Two strictly correlated electrons in a power-law dot with a Gaussian core

In the continuous plane, two electrons have a density ρ that is the sum of a part ∝ exp(−r²), holding 1.2, and a part ∝ (1 + r²/36)⁻⁴, holding 0.8. Pairs at distance d repel with w = 1/d. V is the least mean repulsion of any plan, a joint distribution of the two positions with density ρ.

Bounds on the repulsion are rounded outwards (lower ones down, upper ones up). Gaps come from the printed numbers.

The distance is at most r₁ + r₂, with equality on opposite sides of the centre. Its mean is therefore at most ∫rρ ≈ 1.2·0.8862 + 0.8·3.534 ≈ 3.891, and as w is falling and convex, V ≥ w(∫rρ) ≥ 0.257. Placing the second electron at −r₁ gives V ≤ ∫ρ/(4r) ≤ 0.630. Convexity also makes it best to match small radii with large ones, since swapping partners brings two distances closer together whenever one pair has both larger radii. With N(r) the mean number within r, the optimal plan has N(r₁) = t and N(r₂) = 2 − t, for t uniform in (0, 1). The two radii meet at r = 1.19.

To bound its energy, cut t into K equal slices. Since w is convex, a pair's mean repulsion in a slice is at least w at its mean distance (Jensen), and at most the chord of w there, drawn across all distances that the positions' ranges allow (w at the least, if they are unbounded). For K = 5, with the chords from unrounded radii:
t | inner radius | outer radius | mean distance | repulsion ≥ | ≤
0 to 0.2 | 0 to 0.414 | 4.60 to ∞ | 0.271 + 6.68 | 0.143 | 0.218
0.2 to 0.4 | 0.414 to 0.613 | 3.06 to 4.60 | 0.516 + 3.76 | 0.233 | 0.244
0.4 to 0.6 | 0.613 to 0.792 | 2.02 to 3.06 | 0.7028 + 2.503 | 0.311 | 0.324
0.6 to 0.8 | 0.792 to 0.979 | 1.49 to 2.02 | 0.884 + 1.72 | 0.384 | 0.392
0.8 to 1 | 0.979 to 1.19 | 1.19 to 1.49 | 1.08 + 1.33 | 0.414 | 0.419

Averaging over the slices, with the last upper bound standing for V in gap/V:
K | V ≥ | V ≤ | gap/V | time
1 | 0.257 | 0.838 | 193% | <0.01 s
2 | 0.288 | 0.415 | 42% | <0.01 s
5 | 0.2970 | 0.3194 | 7.5% | 0.01 s
20 | 0.29997 | 0.30221 | 0.75% | 0.04 s
100 | 0.300271 | 0.300494 | 0.074% | 0.1 s
500 | 0.3003022 | 0.3003295 | 0.0091% | 0.7 s

The dual certificate is the Kantorovich potential u, with u′(r) = w′(r + f), where f is the partner's radius, and u(∞) = 0. Then u(r₁) + u(r₂) − w(d) is greatest on the plan, where it equals 0.621, so V = ∫ρu − 0.621. Uncertified values:
r | N(r) | f | w(r + f) | u(r) | u(f)
0.089 | 0.010 | 10.9 | 0.091 | 0.621 | 0.091
0.2 | 0.050 | 7.41 | 0.131 | 0.619 | 0.133
0.35 | 0.146 | 5.23 | 0.179 | 0.616 | 0.185
0.52 | 0.302 | 3.72 | 0.236 | 0.608 | 0.249
0.66 | 0.452 | 2.75 | 0.293 | 0.599 | 0.316
0.79 | 0.597 | 2.03 | 0.355 | 0.585 | 0.391
0.93 | 0.750 | 1.59 | 0.397 | 0.565 | 0.454
1.1 | 0.918 | 1.301 | 0.416 | 0.536 | 0.501
1.3 | 1.081 | 1.10 | 0.417 | 0.501 | 0.536
1.7 | 1.299 | 0.885 | 0.387 | 0.436 | 0.572
3.1 | 1.607 | 0.607 | 0.270 | 0.288 | 0.603
5.2 | 1.851 | 0.353 | 0.180 | 0.186 | 0.616